Classical spins with Kitaev, off-diagonal and single-ion terms on the simple cubic lattice, with J₁, K₂, Γ₂ and A

The infinite simple cubic lattice consists of the integer points (x, y, z), with metric R² = x² + y² + z². Each site has a classical unit vector S in three dimensions, and each pair of class 1 has the energy J₁ S·S′ and each pair of class 2 has the energy K₂ S_γS′_γ − Γ₂ n_αn_β(S_αS′_β + S_βS′_α). For the separation (x, y, z) from S to S′, n is the shortest integer vector along it, γ is the axis on which n vanishes, and α, β are the axes on which n is not zero. Each site adds A S_z².

class | R² | example | pairs per site
1 | 1 | (0,0,0) to (1,0,0) | 3
2 | 2 | (0,0,0) to (1,1,0) | 6

Bound the ground-state energy per site, E₀, for (J₁, K₂, Γ₂, A) = (−4, 3, 2, 1), (4, 3, −2, −1), (−1, 2, −3, 1) and (2, 2, 2, 1).

Decimal bounds are rounded outwards (lower ones down, upper ones up). Gaps come from the printed bounds.

The Luttinger–Tisza method relaxes |S| = 1 on every site to ⟨|S|²⟩ = 1 on average. The energy is then a quadratic form in Fourier modes, so E₀ ≥ min λ(k), where λ is the lowest eigenvalue of Λ = ½ Σ M e^(ik·r), summed over the separations r, with M the matrix of a bond S·MS′ (and twice the single-ion matrix at r = 0). Here k·r = ux + vy + wz. The nonzero upper entries are
Λ(x,x) = J₁(cos u + cos v + cos w) + 2K₂ cos v cos w
Λ(x,y) = 2Γ₂ sin u sin v
Λ(x,z) = 2Γ₂ sin u sin w
Λ(y,y) = J₁(cos u + cos v + cos w) + 2K₂ cos u cos w
Λ(y,z) = 2Γ₂ sin v sin w
Λ(z,z) = J₁(cos u + cos v + cos w) + 2K₂ cos u cos v + A

Symmetric points of the zone, with some exact eigenvalues, are:
k₁ = (0°, 0°, 0°): 3J₁ + 2K₂ (×2), 3J₁ + 2K₂ + A
k₂ = (180°, 0°, 0°): J₁ − 2K₂, J₁ − 2K₂ + A, J₁ + 2K₂
k₃ = (0°, 0°, 180°): J₁ − 2K₂ (×2), J₁ + 2K₂ + A
k₄ = (180°, 180°, 0°): −J₁ − 2K₂ (×2), 2K₂ + A − J₁
k₅ = (180°, 0°, 180°): −J₁ − 2K₂, A − J₁ − 2K₂, 2K₂ − J₁
k₆ = (180°, 180°, 180°): 2K₂ − 3J₁ (×2), 2K₂ + A − 3J₁

For (−4, 3, 2, 1), the largest singular value of M is 4 in class 1 and 3 in class 2, and the single-ion term is at least 0, so term by term E₀ ≥ −3·4 − 6·3 = −30.
In floating point, λ = −6, −10, −10, −2, −2, 18 at the symmetric points. The least found is −10, at k₂ and k₃. A grid of N steps along each reciprocal period misses at most B(2π/N)²/8, where B sums bounds on Λ's second derivatives in those phases. With B = 42, the grids N = 8, 64, 8192 (refined only where needed, in interval arithmetic) each have the least λ = −10, and so prove E₀ ≥ −13.3, −10.051, −10.0001, in 0.4 s.
Collinear spins with periods (1,0,0), (0,1,0), (0,0,2), pointing along [−1,0,0] at (0,0,0); [1,0,0] at (0,0,1), have energies per site, coupling by coupling, of (−4, −6, 0, 0) and E = −10. So −10.0001 ≤ E₀ ≤ −10. Relative to the size of the upper bound, the gaps were 200% (terms) and 0.0010% (Luttinger–Tisza, all from the grid and rounding).

For (4, 3, −2, −1), the largest singular value of M is 4 in class 1 and 3 in class 2, and the single-ion term is at least −1, so term by term E₀ ≥ −3·4 − 6·3 − 1 = −31.
Here λ = 17, −3, −2, −10, −11, −7 at the symmetric points. The least found is −11, at k₅. With B = 42, the grids N = 8, 64, 8192 each have the least λ = −11, and so prove E₀ ≥ −14.3, −11.051, −11.0001, in 0.4 s.
Collinear spins with periods (1,0,0), (0,1,1), (0,1,−1), pointing along [0,0,1] at (0,0,0); [0,0,−1] at (0,1,0), have energies (−4, −6, 0, −1) and E = −11. So −11.0001 ≤ E₀ ≤ −11. The gaps were 182% (terms) and 0.00091% (Luttinger–Tisza, all from the grid and rounding).

For (−1, 2, −3, 1), the largest singular value of M is 1 in class 1 and 3 in class 2, and the single-ion term is at least 0, so term by term E₀ ≥ −3·1 − 6·3 = −21.
Here λ = 1, −5, −5, −3, −3, 7 at the symmetric points. The least found is −11.8195, at k = (84.6°, 84.6°, 84.6°). With B = 39, the grids N = 8, 64, 8192 have the least λ = −11.6788, −11.8192, −11.8195, and so prove E₀ ≥ −14.7, −11.867, −11.8196, in 0.5 s. The eigenvector there is linearly polarized.
Collinear spins with periods (1,0,1), (0,1,1), (1,1,−2), pointing along [−1175,−1175,1112] at (0,0,0), (1,0,0); [1175,1175,−1112] at (0,0,1), (2,0,0), have energies (0, 0, −11.98809, 0.30931) and E ≤ −11.6787. So −11.8196 ≤ E₀ ≤ −11.6787. The gaps were 80% (terms) and 1.2% (Luttinger–Tisza).

For (2, 2, 2, 1), the largest singular value of M is 2 in class 1 and 2 in class 2, and the single-ion term is at least 0, so term by term E₀ ≥ −3·2 − 6·2 = −18.
Here λ = 10, −2, −2, −6, −6, −2 at the symmetric points. The least found is −6, at k₄ and k₅. With B = 30, the grids N = 8, 64, 8192 each have the least λ = −6, and so prove E₀ ≥ −8.4, −6.037, −6.0001, in 2 s.
Collinear spins with periods (1,0,0), (0,1,1), (0,1,−1), pointing along [0,1,0] at (0,0,0); [0,−1,0] at (0,1,0), have energies (−2, −4, 0, 0) and E = −6. So −6.0001 ≤ E₀ ≤ −6. The gaps were 200% (terms) and 0.0017% (Luttinger–Tisza, all from the grid and rounding).